Bound states of a network with eight attractive vertices and one lead

The wires are AB, AH, EF, FG, IJ, JK of length 1; AG, BC, BD, CL, DE, FH, FI, KL of length 2. A half-infinite lead starts at L. A continuous ψ has the energy ∫ψ′² + Σαψ(vertex)², with α = −2 at C, D, H and J; α = −1 at A, E, K and L; α = 1 at B, F, G and I. Count the levels λ = −κ² below the continuum, and bound them.

Bounds on λ and κ are rounded outwards (lower ones down, upper ones up), and for the supersolution κ coth κℓ is rounded down and κ/sinh κℓ up. Percentages and factors come from the printed bounds, and are rounded up.

For given vertex values, named after the vertices, the least energy is approached with ψ linear on the wires and nearly constant on the leads:

3A²/2 + 3B² − C² − D² + E²/2 + 4F² + 5G²/2 − H²/2 + 5I²/2 + K²/2 − 2AB − AG − 2AH − BC − BD − CL − DE − 2EF − 2FG − FH − FI − 2IJ − 2JK − KL
= −(C + B/2 + L/2)² − (D + B/2 + E/2)² + (3/4)(E + B/3 − 4F/3)² + (5/2)(G − A/5 − 2F/5)² − (1/2)(H + 2A + F)² + (17/5)(A − 5B/17 + 4F/17)² + (637/204)(B + 116F/637 + 51L/637)² + (3153/1274)(F − 637I/3153 − 58L/3153)² + (7564/3153)(I − 3153J/7564 − 29L/7564)² − (3153/7564)(J + 7564K/3153 + 29L/3153)² + (18281/6306)(K − 3095L/18281)² + (2670/18281)L².

With four negative squares, there are exactly four negative levels.

Cutting every wire at its midpoint lowers all levels, and forcing ψ = 0 at a vertex's neighbours raises the lowest. Either way, each attractive vertex is left at the centre of a star, whose κ solves one equation.

vertex | cut star | pinned star
A | κ[2 tanh(κ/2) + tanh(κ)] = 1, κ ≤ 0.745 | unbound: Σ1/ℓ = 5/2 ≥ 1
C, D | κ[2 tanh(κ)] = 2, κ ≤ 1.2 | κ[2 coth(2κ)] = 2, κ ≥ 0.957
E, K | κ[tanh(κ/2) + tanh(κ)] = 1, κ ≤ 0.888 | unbound: Σ1/ℓ = 3/2 ≥ 1
H | κ[tanh(κ/2) + tanh(κ)] = 2, κ ≤ 1.362 | κ[coth(κ) + coth(2κ)] = 2, κ ≥ 0.742
J | κ[2 tanh(κ/2)] = 2, κ ≤ 1.544 | unbound: Σ1/ℓ = 2 ≥ 2
L | κ[1 + 2 tanh(κ)] = 1, κ ≤ 0.514 | unbound: Σ1/ℓ = 1 ≥ 1

So −2.39 ≤ λ₁ ≤ −0.915.

For given vertex values, the least energy plus κ²∫ψ² is a quadratic form. Its matrix Q has the diagonal α + κ×(leads) + Σκ coth κℓ and the off-diagonals −κ/sinh κℓ. At κ = 1.07, (κ coth κℓ, κ/sinh κℓ) is (1.355, 0.832) for ℓ = 1; (1.100, 0.256) for ℓ = 2. Rounded down and applied to (2, 1, 4, 4, 2, 1, 1, 5, 5, 20, 12, 2), Q gives

A: 2.810×2 − 0.832×(1 + 5) − 0.256×1 = 0.372
B: 4.555×1 − 0.832×2 − 0.256×(4 + 4) = 0.843
C: 0.200×4 − 0.256×(1 + 2) = 0.032
D: 0.200×4 − 0.256×(1 + 2) = 0.032
E: 1.455×2 − 0.256×4 − 0.832×1 = 1.054
F: 5.910×1 − 0.832×(2 + 1) − 0.256×(5 + 5) = 0.854
G: 3.455×1 − 0.256×2 − 0.832×1 = 2.111
H: 0.455×5 − 0.832×2 − 0.256×1 = 0.355
I: 3.455×5 − 0.256×1 − 0.832×20 = 0.379
J: 0.710×20 − 0.832×(5 + 12) = 0.056
K: 1.455×12 − 0.832×20 − 0.256×2 = 0.308
L: 2.270×2 − 0.256×(4 + 12) = 0.444

Such a positive vector with no negative row (a supersolution) makes Q positive semidefinite, so λ₁ ≥ −1.1449. In general Q has one negative pivot for each level below −κ². Take the pivots from A to L.

At κ = 1.061 they are 2.79, 4.28, 0.168, 0.167, 1.04, 5.22, 3.28, 0.154, 3.43, 0.496, 0.039, 0.119, and at 1.06 the negative one is L's −0.24, so −1.1258 ≤ λ₁ ≤ −1.1236.
At κ = 1.015 they are 2.69, 4.16, 0.084, 0.080, 0.450, 4.15, 3.15, 0.018, 3.30, 0.427, −0.308, 0.425, and at 1.014 the negative ones are K's −0.33 and L's −0.77, so −1.0303 ≤ λ₂ ≤ −1.0281.
At κ = 0.985 they are 2.63, 4.07, 0.029, 0.016, −3.57, 5.86, 3.19, 0.035, 3.31, 0.388, −0.556, 0.125, and at 0.984 the negative ones are E's −4.6, K's −0.57 and L's −0.024, so −0.9703 ≤ λ₃ ≤ −0.9682.
At κ = 0.971 they are 2.60, 4.04, 0.0035, −0.110, 2.04, 5.25, 3.15, −0.013, 3.30, 0.369, −0.691, 0.576, and at 0.97 the negative ones are D's −0.23, H's −0.019, K's −0.70 and L's −0.52, so −0.9429 ≤ λ₄ ≤ −0.9409.

Against those upper bounds, κ² of the deepest cut stars overstates the binding energies by at most a factor of 2.2, 81%, 49% and 54%, and the supersolution, with κ set just above the numerical ground state's, overstates the first by at most 1.9%.